Ising model on the Cairo pentagonal lattice, with J₁, J₂, J₄ and Y

The infinite Cairo pentagonal lattice has sites (0,0), (4,4) of type A and (1,−3), (−3,−1), (3,1), (−1,3) of type B, repeated with periods (8,0) and (0,8), with metric R² = x² + y². Each site has a spin σ = ±1, and H = Σ J σᵢσⱼ + Σ Y σᵢσⱼσₖσₗ, counting each pair once, with couplings labelled by symmetry class. Y acts on every image of the 4-site cluster (0,0), (3,1), (−1,3), (1,5) (4/3 per site).

class | R² | example | pairs per site
1 | 8 | (5,−1) to (3,1), B–B | 1/3
2 | 10 | (0,0) to (3,1), A–B | 4/3
4 | 26 | (0,0) to (1,5), A–B | 4/3

Bound the ground-state energy per site, E₀, for (J₁, J₂, J₄, Y) = (3, 1, −1, 1), (5, −1, 4, −2), (5, 3, −2, 2) and (3, −1, 1, 1).

With spatial averages C = ⟨σᵢσⱼ⟩ and U = ⟨σᵢσⱼσₖσₗ⟩, the energy per site is E = (1/3)J₁C₁ + (4/3)J₂C₂ + (4/3)J₄C₄ + (4/3)YU. An inequality that holds in every state of a small cluster can be averaged over all the cluster's symmetry images. That makes it a linear constraint on these moments in any configuration, periodic or not. Below, a, b, c, … are the values on a cluster's sites, in order, and brackets give the classes of their pairs. Each step adds a constraint that the last optimum violates, and minimizes E again. The steps were picked from a wider search, with the final certificate known.

For (3, 1, −1, 1), E = C₁ + (4/3)C₂ − (4/3)C₄ + (4/3)U. Term by term, E ≥ −5 at the moments (C₁, C₂, C₄, U) = (−1, −1, 1, −1).
On the 4-site cluster a (0,0), b (5,−1), c (4,4), d (−1,3) [da in class 2; ab, bc, cd in 4], one of a = b, b = c, c = d, d ≠ a must fail. Their failure rates obey 3(1 − C₄)/2 + (1 + C₂)/2 ≥ 1, or L₁ = 2 + C₂ − 3C₄ ≥ 0. It was −2 at the last optimum; now linear programming gives E ≥ −37/9 at (−1, −1, 1/3, −1).
On the 4-site cluster a (4,4), b (−1,3), c (0,0), d (3,1) [bc, cd, da in 2; ab in 4], one of a = b, b ≠ c, c ≠ d, d ≠ a must fail. Their failure rates obey (1 − C₄)/2 + 3(1 + C₂)/2 ≥ 1, or L₂ = 2 + 3C₂ − C₄ ≥ 0. It was −4/3; now E ≥ −11/3 at (−1, −1/2, 1/2, −1).
On a (0,0), b (3,1), c (−1,3), d (1,5), add these lines, whose means follow the arrows:
  cd → C₁
  ab → C₂
  abcd → U
Over 2⁴ states the least sum is −1, so L₃ = 1 + C₁ + C₂ + U ≥ 0. It was −3/2; now E ≥ −7/3 at (−1, 1, 1, −1).
On (5,−1), (0,0), (3,1) [ac in 1; bc in 2; ab in 4], ⟨(a−b+c)²⟩ = 3 + 2C₁ − 2C₂ − 2C₄ ≥ 1, as the sum is odd, so L₄ = 1 + C₁ − C₂ − C₄ ≥ 0. It was −2; now E ≥ −47/21 at (−1/7, 1/7, 5/7, −1).
On a (0,0), b (3,1), c (−1,3), d (1,5) [cd in 1; ab, ac in 2; bc, bd in a further class 3, with R² = 20; ad in 4; abcd in U], ⟨(1−a)(1+b)(1−c)(1+d) + (1+a)(1−b)(1+c)(1−d)⟩ = 2 − 2C₁ − 2C₄ + 2U, so L₅ = 1 − C₁ − C₄ + U ≥ 0. It was −4/7; now E ≥ −19/9 at (−1/3, 0, 2/3, −2/3).
The certificate is E + 19/9 = (1/3)L₁ + (10/9)L₃ + (1/9)L₄ + (2/9)L₅, in which no term is negative. From above, a search of periodic cells suggests σ = −1 only where y ≡ 0, 1, 5, 11, 15, 16, 19, 20, 21 mod 24 (18-site cell). Per cell 4 of 6, 12 of 24 and 4 of 24 pairs are antiparallel, which matches the optimum, so E₀ = −19/9.
Relative to the ordering energy (a uniformly random configuration’s energy minus this one’s), 19/9, the gap went 137%, 95%, 74%, 11%, 6.0%, 0, and dropping one constraint reopens it to 21% (L₁), 74% (L₃), 11% (L₄) or 6.0% (L₅). For general couplings the multipliers are (J₂ − J₄ − Y)/3 on L₁, (J₁ + 3J₂ + J₄ + 5Y)/9 on L₃, (J₁ − 6J₂ − 2J₄ + 2Y)/9 on L₄ and (7Y − J₁ − 3J₂ − J₄)/9 on L₅. Varying J₄ alone, the proof holds for −11 ≤ J₄ ≤ −1/2. Below −11 the structure is beaten by σ = +1 everywhere, with moments (1, 1, 1, 1). Above −1/2 it is beaten by σ = −1 only where x + y ≡ 0, 4, 6, 10 mod 16 (12-site cell), with moments (0, −1/2, 1/2, −1/2).

For (5, −1, 4, −2), E = (5/3)C₁ − (4/3)C₂ + (16/3)C₄ − (8/3)U. With L₁ to L₅, E ≥ −11 at (−1, 1, −1, 1).
On a (0,0), b (−1,3), c (4,4), d (5,−1) [ab in 2; bc, cd, da in 4], one of a = b, b ≠ c, c ≠ d, d ≠ a must fail. Their failure rates obey (1 − C₂)/2 + 3(1 + C₄)/2 ≥ 1, or L₆ = 2 − C₂ + 3C₄ ≥ 0. It was −2; now E ≥ −25/3 at (−1, −1, −1, 1).
On the sites of L₄, (a+b+c)² ≥ 1 gives L₇ = 1 + C₁ + C₂ + C₄ ≥ 0. It was −2; now E ≥ −23/3 at (−1, 1/2, −1/2, 1).
On the sites of L₃, add:
  cd → C₁
  −ab → −C₂
  −abcd → −U
Over 2⁴ states the least sum is −1, so L₈ = 1 + C₁ − C₂ − U ≥ 0. It was −3/2; now E ≥ −137/21 at (−1/7, −1/7, −5/7, 1).
On the sites of L₅, ⟨(1−a)(1−b)(1+c)(1−d) + (1+a)(1+b)(1−c)(1+d)⟩ = 2 − 2C₁ + 2C₄ − 2U, so L₉ = 1 − C₁ + C₄ − U ≥ 0. It was −4/7; now E ≥ −53/9 at (−1/3, 0, −2/3, 2/3).
The certificate is E + 53/9 = L₆ + (11/9)L₇ + (14/9)L₈ + (10/9)L₉. Take σ = −1 only where y ≡ 0, 1, 4, 7, 8, 11, 15, 17, 21 mod 24 (18-site cell). Per cell 4 of 6, 12 of 24 and 20 of 24 pairs are antiparallel, which matches the optimum, so E₀ = −53/9.
Relative to the ordering energy, 53/9, the gap went 87%, 42%, 30%, 11%, 0, and dropping one constraint reopens it to 23% (L₆), 42% (L₇), 30% (L₈) or 11% (L₉). The simpler choice of σ = −1 only where x + y ≡ 0, 2, 12, 14 mod 16 (12-site cell) has moments (0, 1/2, −1/2, 1/2), so the certificate's nonzero term is L₇ = 1, and it lies (11/9)·1 = 11/9 above the lower bound.

For (5, 3, −2, 2), E = (5/3)C₁ + 4C₂ − (8/3)C₄ + (8/3)U. With L₁ to L₉, E ≥ −14/3 at (0, −1/2, 1/2, −1/2).
The certificate is E + 14/3 = (7/12)L₁ + (5/12)L₂ + (13/6)L₃ + (1/2)L₅. Take σ = −1 only where x + y ≡ 0, 4, 6, 10 mod 16 (12-site cell). Per cell 2 of 4, 12 of 16 and 4 of 16 pairs are antiparallel, which matches the optimum, so E₀ = −14/3.
Relative to the ordering energy, 14/3, dropping one constraint reopens the gap to 17% (L₁), 12% (L₂), 64% (L₃) or 11% (L₅). As C₄ = 1/2 − (3/8)L₁ + (1/8)L₂, any configuration within ε of E₀ has 1/2 − (9/14)ε ≤ C₄ ≤ 1/2 + (3/10)ε.

For (3, −1, 1, 1), E = C₁ − (4/3)C₂ + (4/3)C₄ + (4/3)U. With L₁ to L₉, E ≥ −25/7 at (−5/7, 5/7, −3/7, −1).
On a (4,4), b (3,1), c (0,0), d (−1,3) [ab, bc, cd in 2; da in 4], one of a = b, b = c, c = d, d ≠ a must fail. Their failure rates obey 3(1 − C₂)/2 + (1 + C₄)/2 ≥ 1, or L₁₀ = 2 − 3C₂ + C₄ ≥ 0. It was −4/7; now E ≥ −19/6 at (−1/2, 1/2, −1/2, −1).
On the sites of L₅, ⟨(1−a)(1+b)(1+c)(1−d) + (1+a)(1−b)(1−c)(1+d)⟩ = 2 − 2C₁ − 4C₂ + 2C₄ + 2U, so L₁₁ = 1 − C₁ − 2C₂ + C₄ + U ≥ 0. It was −1; now E ≥ −3 at (−1, 1/2, −1/2, −1/2).
The certificate is E + 3 = (7/6)L₃ + (1/6)L₆ + (2/3)L₁₀ + (1/6)L₁₁. Take σ = −1 only at (1,−3), (−3,−1), (0,0), (3,1), (4,4), (1,5), with periods (8,8), (8,−8) (12-site cell). Per cell 4 of 4, 4 of 16 and 12 of 16 pairs are antiparallel, which matches the optimum, so E₀ = −3.
Relative to the ordering energy, 3, the gap went 19%, 5.6%, 0, and dropping one constraint reopens it to 7.4% (L₃) or 5.6% (L₁₁). Dropping just L₆ or L₁₀ costs nothing. For general couplings the multipliers are (J₁ + 4Y)/6 on L₃, (J₂ + 3J₄ − Y)/6 on L₆, (J₁ − 3J₂ − J₄ − Y)/6 on L₁₀ and (4Y − J₁)/6 on L₁₁. Varying Y alone, the proof holds for 3/4 ≤ Y ≤ 2.

The searches whose results were kept took 0.1 s, with candidate clusters and inequalities already listed.